Ground state of 25 particles with the logarithmic repulsion −ln r on a ring torus

25 identical classical particles lie on the torus (ρ − 3)² + z² = 1 (ρ is the distance from the z axis). Each of the 300 pairs adds v = −ln r, with r the straight-line distance. Enclose the lowest energy E₀ over all configurations.

Bounds are rounded outwards (lower ones down, upper ones up). Gaps come from the printed bounds.

The tangent in r² at r = 5.77 gives v ≥ −1.2527 − 0.015019r² (rounded outwards). All points lie in a ball of squared radius 16, so Σ_pairs r² ≤ 10000, and E₀ ≥ −526.0. A regular 25-gon at ρ = 4 has the distances 1.003, 1.99, 2.945, 3.854, 4.702, 5.476, 6.164, 6.755, 7.239, 7.608, 7.858, 7.984. Unrounded, they give v = −0.0026623, −0.68789, −1.0801, −1.3491, −1.5480, −1.7004, −1.8187, −1.9102, −1.9794, −2.0293, −2.0616, −2.0775, so E₀ ≤ −456.12.

The best of 600 numerical descents (point group C2), with its particles grouped by place on the meridian, and with distances and energies from the unrounded positions:
particles | ρ | z | azimuths φ (°) | nearest r | Σv within
12 | 3.86 to 3.91 | 0.41 to 0.51 | 0 30 58 87 116 145 173 202 231 260 289 315 | 1.22 to 1.31 | −104.433
1 | 4 | 0 | 332 | 1.22 | 0
12 | 3.86 to 3.91 | −0.51 to −0.41 | 15 44 73 101 130 159 188 217 245 274 304 348 | 1.22 to 1.31 | −104.433
Pairs between rows add −18.357 (1 with 2), −212.393 (1 with 3), −18.357 (2 with 3). The total, verified and rounded up, gives E₀ ≤ −457.973.

Let K(x, x′) = Σ_m K_m(s, s′) cos m(φ − φ′), s being the place on the meridian. If each K_m is a positive semidefinite form in a few functions of s, then Σ_ij K, with i = j included, is a sum of squares. Subtracting it and sharing the one-body terms among the pairs gives E₀ ≥ 300 min [v − 2K(x, x′) + W(x) + W(x′)] with W = −K(x, x)/24. With functions adapted to the trial configuration above, a semidefinite program picks K at sampled positions, and the minimum is then bounded rigorously on small cells that cover all positions. Its dual, the relaxed optimum, is a pair distribution that no configuration need have. The table gives its (uncertified) particle count and mean z in zones cut midway between the rows above, omitting zones with under 0.01 and merging neighbours whose means nearly coincide. Gaps are relative to 25a|v′(a)| = 25.0, with a = 1.31 the median nearest distance.
functions for m = 0, 1, … | relaxed optimum | lower bound | gap | seconds
4 2 1 1 1 | 0.18 at 0.34, 24.74 at ≈0, 0.08 at −0.46 | −472.9 | 60% | 4.3
4 3 3 2 2 1 1 | 0.03 at 0.41, 24.95 at ≈0, 0.02 at −0.45 | −464.52 | 26% | 4.7
6 5 5 4 3 3 2 2 1 1 | 11.48 at 0.25, 13.52 at −0.21 | −459.49 | 6.1% | 4.6
8 7 7 7 7 5 5 4 3 2 2 2 1 1 | 12.49 at 0.42, 0.02 at −0.03, 12.49 at −0.42 | −458.158 | 0.74% | 12
10 9 9 9 9 9 9 7 7 6 5 4 4 3 2 2 2 1 1 | 12.5 at 0.43, 12.5 at −0.43 | −458.073 | 0.40% | 16

A harmonic costs nothing on a thin ring where its own sum vanishes. On the trial's first row of 12, the unrounded angles give Σ_ij cos m(φ − φ′) = 0.27, 0.32, 0.38, 0.46, 0.54, 0.65, 0.82, 1.02, 1.3, 2.11, 5.74, 57.55, 69.32, 8.43 for m = 1 to 14. Of the best kernel's gap of 0.100 (with shares from unrounded values), 21% is the trial's Σ_ij K. Passing from sampled positions to whole cells loses 36%, and the rest is pairs above the minimum.

In all, −458.073 ≤ E₀ ≤ −457.973, a gap of 0.40% against the tangent's 272%.